A particle on an open ladder of three rungs with one lead

A particle hops with amplitude −1 along the bonds 1–2, 1–3, 2–4, 3–4, 3–5, 4–6, 5–6, and along semi-infinite chains: one at site 3. The graph's sites have energies ε, and the chains' sites 0. Is the bottom of the spectrum, E₀, a bound state below the band edge −2?
  (a) ε = (1, 0, 0, 0, 1, 1)
  (b) ε = (1, 1, 0, 0, 0, 1)
  (c) ε = (0, 0, 1, 0, 0, 0)
  (d) ε = (0, 0, 1, 0, 0, −1)

Bounds are rounded outwards (lower ones down, upper ones up). Percentages come from the rounded numbers as printed.

(a) No hopping is positive, so for any positive ψ, H minus the ratios Hψ/ψ is a sum of squares. The least ratio is therefore a lower bound, even if ψ is not normalizable. Let ψ change by a factor x with each step out along a chain, where the ratio is then −x − 1/x. With x = 4/7 and ψ = (10, 12, 21, 18, 9, 9), Hψ on the graph is
  10 − 12 − 21 = −23, −10 − 18 = −28, −10 − 18 − 9 − 12 = −49, −12 − 21 − 9 = −42, 9 − 21 − 9 = −21, 9 − 18 − 9 = −18
The least ratio is −7/3 there and −65/28 outside, so E₀ ≥ −7/3 ≥ −2.3334.

For an upper bound, take x = 4/7 and ψ = (3, 4, 7, 6, 3, 3). A chain at site i has the amplitudes ψᵢx, ψᵢx², …, which add ψᵢ²x²/(1 − x²) to the squared norm and −2ψᵢ²x/(1 − x²) to the energy. Over the chains Σψᵢ² = 49, so ⟨H⟩ = [−2(12 + 21 + 24 + 42 + 21 + 18 + 9) + 9 + 9 + 9 − 49·(56/33)]/[128 + 49·(16/33)] ≤ −2.3073. As that is below −2, the particle binds.

Hence −2.3334 ≤ E₀ ≤ −2.3073, a gap of 8.5% of the trial state's binding energy (2.3073 − 2 = 0.3073). Numerically (uncertified) E₀ ≈ −2.3115, so the lower bound has 84% of the slack.

(b) With x = 5/9 and ψ = (11, 10, 26, 20, 16, 11), Hψ is
  11 − 10 − 26 = −25, 10 − 11 − 20 = −21, −11 − 20 − 16 − 130/9 = −553/9, −10 − 26 − 11 = −47, −26 − 11 = −37, 11 − 20 − 16 = −25
The least ratio is −553/234 there and −106/45 outside, so E₀ ≥ −553/234 ≥ −2.3633.

For an upper bound, take x = 4/7 and ψ = (2, 2, 5, 4, 3, 2). Over the chains Σψᵢ² = 25, so ⟨H⟩ = [−2(4 + 10 + 8 + 20 + 15 + 8 + 6) + 4 + 4 + 4 − 25·(56/33)]/[62 + 25·(16/33)] = −2845/1223 ≤ −2.3262. As that is below −2, the particle binds.

Hence −2.3633 ≤ E₀ ≤ −2.3262, a gap of 11% of the trial state's binding energy (2.3262 − 2 = 0.3262). Numerically E₀ ≈ −2.3299, so the lower bound has 90% of the slack.

(c) With x = 4/7 and ψ = (15, 16, 19, 22, 15, 16), Hψ is
  −16 − 19 = −35, −15 − 22 = −37, 19 − 15 − 22 − 15 − 76/7 = −307/7, −16 − 19 − 16 = −51, −19 − 16 = −35, −22 − 15 = −37
The least ratio is −7/3 there and −65/28 outside, so E₀ ≥ −7/3 ≥ −2.3334.

For an upper bound, take x = 4/7 and ψ = (5, 5, 6, 7, 5, 5). Over the chains Σψᵢ² = 36, so ⟨H⟩ = [−2(25 + 30 + 35 + 42 + 30 + 35 + 25) + 36 − 36·(56/33)]/[185 + 36·(16/33)] = −5160/2227 ≤ −2.3170. As that is below −2, the particle binds.

Hence −2.3334 ≤ E₀ ≤ −2.3170, a gap of 5.2% of the trial state's binding energy (2.317 − 2 = 0.317). Numerically E₀ ≈ −2.3187, so the lower bound has 90% of the slack.

(d) With x = 1/2 and ψ = (10, 11, 14, 18, 14, 21), Hψ is
  −11 − 14 = −25, −10 − 18 = −28, 14 − 10 − 18 − 14 − 7 = −35, −11 − 14 − 21 = −46, −14 − 21 = −35, −21 − 18 − 14 = −53
The least ratio is −23/9 there and −5/2 outside, so E₀ ≥ −23/9 ≥ −2.5556.

For an upper bound, take x = 1/2 and ψ = (3, 3, 4, 5, 4, 6). Over the chains Σψᵢ² = 16, so ⟨H⟩ = [−2(9 + 12 + 15 + 20 + 16 + 30 + 24) + 16 − 36 − 16·(4/3)]/[111 + 16·(1/3)] = −880/349 ≤ −2.5214. As that is below −2, the particle binds.

Hence −2.5556 ≤ E₀ ≤ −2.5214, a gap of 6.6% of the trial state's binding energy (2.5214 − 2 = 0.5214). Numerically E₀ ≈ −2.5238, so the lower bound has 93% of the slack.